Error bounds on the π population of C1 in 4-chlorophenol

4-Chlorophenol, C₆H₅ClO, is the planar ring C(OH)–CH–CH–C(Cl)–CH–CH, numbered 1 to 6 in that order, with O7 on C1 and Cl8 on C4. The ring atoms lie on a circle in the yz plane, with z pointing from its centre to C1 and numbers increasing from +z towards +y, and outside bonds are radial (120° angles within substituents, O–H turned towards the next ring atom). It has C1–C2 = 1.41, C2–C3 = 1.40, C3–C4 = 1.40, C4–C5 = 1.40, C5–C6 = 1.40, C6–C1 = 1.40, C1–O7 = 1.35, C4–Cl8 = 1.75, O–H = 0.97 and C–H = 1.09 Å. Ĥ is the Coulomb Hamiltonian of 10 π electrons (56 more are frozen) in 8 orbitals: π₁² π₂² π₃² π₄² π₅² of Hartree–Fock (RHF) in cc-pVDZ, and the 3 virtual π combinations closest to the STO-3G space. Its rounded integrals define a finite-basis problem, not the continuum one. Energies are in mEh, with totals counted from E(RHF) = −764.502 Eh. The Fock levels are π₁ −599 (61% on O7), π₂ −528 (34% on Cl8), π₃ −451 (53% on Cl8), π₄ −354 (26% each on C2 and C6), π₅ −313 (26% on C4), π₆ 219 (31% on C5), π₇ 227 (32% on C1) and π₈ 445 (19% on C1). Percentages are uncertified weights of orbitals on atoms and, below, of vectors in excitations i → a of the RHF determinant (only the largest are listed).

ψ is the lowest of 1176 ¹A′ states (in Cs), and A is the π population of C1, the number of electrons in its atomic orbital. Operators are projected on these states. Atomic orbitals are the valence STO-3G functions, projected on the active orbitals and Löwdin-orthogonalized. Enclose ⟨A⟩ in ψ from the means E, a and standard deviations σ, Δ of Ĥ, A in trial states φ: Ritz vectors in the Hartree–Fock determinant's Krylov spaces. A sharp floor under the second level may be used. Bounds are rounded outwards. Widths are taken from the printed bounds; other table entries, intermediate steps and diagnostics use unrounded values.

As an exception, ratios quoted in the text come from the printed numbers. Bounds on sin θ and the margin after ± are rounded up, and the worst-case cos θ down.

The one-electron matrix of A has the rounded eigenvalues 0 (×7), 1. Filling the unrounded ones from either end with 5 pairs gives A₋ = 0 ≤ A ≤ A₊ = 2. Shell by shell, RHF gives 2×0.2298 (π₁) + 2×4×10⁻⁵ (π₂) + 2×0.0403 (π₃) + 2×1×10⁻⁵ (π₄) + 2×0.1994 (π₅) ≈ 0.939. The determinant's Δ² = 2×0.273² (π₁ → π₇) + 2×0.255² (π₅ → π₇) + 2×0.210² (π₁ → π₈) + 2×0.195² (π₅ → π₈) + 2×0.114² (π₃ → π₇) + 2×0.0878² (π₃ → π₈) + … ≈ 0.706², and its σ² = 228² is 16% π₄ π₅ → π₆ π₇, 12% π₄² → π₆² and 8.5% π₅² → π₇². The second ¹A′ level (44% π₅ → π₆), rounded down, is β = 169. A verified Cholesky factorization of Ĥ − β plus a rank-one term proves that only ψ lies below it (this step needs the whole matrix, and is not timed below).

Write ψ = φ cos θ + χ sin θ, with χ ⊥ φ. Any admixture of levels above β adds to the spread of φ's energy, so (Temple, Eckart) tan θ ≤ σ/(β − E), which for Krylov 2 is 97.99/(169 + 56.2): at worst, sin θ = 0.400 and cos θ = 0.9165. If B ⪰ 0 has mean b in φ, Cauchy–Schwarz gives ⟨B⟩ ≥ ⟨ψ|B|φ⟩²/b ≥ (b cos θ − Δ sin θ)²/b for a positive bracket (Weinhold). Here a = 0.943 and Δ = 0.6378. For B = A the bracket is 0.943×0.9165 − 0.6378×0.400 = 0.609, so ⟨A⟩ ≥ 0.609²/0.943 ≈ 0.39. For B = 2 − A the bracket is 1.057×0.9165 − 0.6378×0.400 = 0.714, so ⟨A⟩ ≤ 2 − 0.714²/1.057 ≈ 1.52. Without Δ, the bound a ± (A₊ − A₋) sin θ = 0.943 ± 0.799 is 1.4 times as wide.

The same steps for each trial state, with the milliseconds taken to find it, give:
φ | dimension | ms | E | σ | a | Δ | sin θ ≤ | lower | upper
RHF | 1 | <0.1 | 0.0 | 228 | 0.939 | 0.706 | 0.804 | A₋ | A₊
Krylov 2 | 2 | 2 | −56.2 | 98.0 | 0.943 | 0.638 | 0.400 | 0.39 | 1.52
Krylov 4 | 4 | 3 | −66.3 | 25.5 | 0.955 | 0.621 | 0.108 | 0.81 | 1.10
Krylov 6 | 6 | 4 | −66.8 | 5.26 | 0.959 | 0.621 | 0.0223 | 0.931 | 0.988
Krylov 8 | 8 | 5 | −66.8 | 2.54 | 0.962 | 0.620 | 0.0108 | 0.948 | 0.976
Krylov 12 | 12 | 7 | −66.8 | 0.249 | 0.9636 | 0.620 | 0.00106 | 0.9622 | 0.9649
Krylov 16 | 16 | 9 | −66.8 | 0.0237 | 0.96356 | 0.620 | 0.000101 | 0.96344 | 0.96369

The RHF value, 0.939022, is first excluded by Krylov 8, and Krylov 16 proves that correlation in this space raises ⟨A⟩ by 0.02441 to 0.02467. The width at Krylov 16 is 1.0% of 0.0246, the distance from RHF's 0.9390 to the uncertified true 0.9636.

Diagonalization (uncertified) gives E₀ = −66.82 and ⟨A⟩ = 0.963559, and locates the slack. For some of the trial states, the table compares the bound on sin θ that an exact E₀ would allow with the true value, and then shows what the error χ is made of and how much it changes ⟨A⟩:
φ | E − E₀ | Eckart's √((E − E₀)/(β − E₀)) | true sin θ | χ | unsigned cosine of χ and (A − a)φ | linear term, sin 2θ ⟨χ, Aφ⟩ | ⟨A⟩ − a
Krylov 2 | 11 | 0.22 | 0.13 | 77% doubles | 0.12 | 0.020 | 0.021
Krylov 4 | 0.49 | 0.046 | 0.024 | 58% doubles | 0.30 | 0.0090 | 0.0090
Krylov 6 | 0.028 | 0.011 | 0.0074 | 79% singles | 0.49 | 0.0045 | 0.0045
Krylov 8 | 0.0055 | 0.0049 | 0.0033 | 82% singles | 0.47 | 0.0019 | 0.0019
Krylov 12 | 4.1×10⁻⁵ | 0.00042 | 0.00022 | 41% singles | 0.086 | −2.4×10⁻⁵ | −2.4×10⁻⁵

At Krylov 4, the bound on sin θ is 4.5 times the truth: it allows for an error only 236 above E₀, while the root-mean-square excitation is 1050. For Krylov 4, (A − a)φ is 94% singles and χ mainly doubles, and taking the two as parallel overstates the linear term 3.3-fold.

With Krylov 16's sin θ ≤ 0.000101, the same quantity at some other places is bounded too:
place | range | RHF | a | Δ | lower | upper
C2 | [0, 2] | 1.0852 | 1.06600 | 0.604 | 1.06587 | 1.06612
C3 | [0, 2] | 0.9731 | 0.98732 | 0.604 | 0.98719 | 0.98744
C4 | [0, 2] | 1.1001 | 1.08077 | 0.606 | 1.08064 | 1.08089
C5 | [0, 2] | 0.9713 | 0.98570 | 0.604 | 0.98557 | 0.98582
C6 | [0, 2] | 1.0673 | 1.05043 | 0.605 | 1.05030 | 1.05056
O7 | [0, 2] | 1.8988 | 1.90066 | 0.302 | 1.90059 | 1.90072
Cl8 | [0, 2] | 1.9652 | 1.965576 | 0.183 | 1.965539 | 1.965613

This proves the order C1 < C5 < C3 < C6 < C2 < C4 < O7 < Cl8.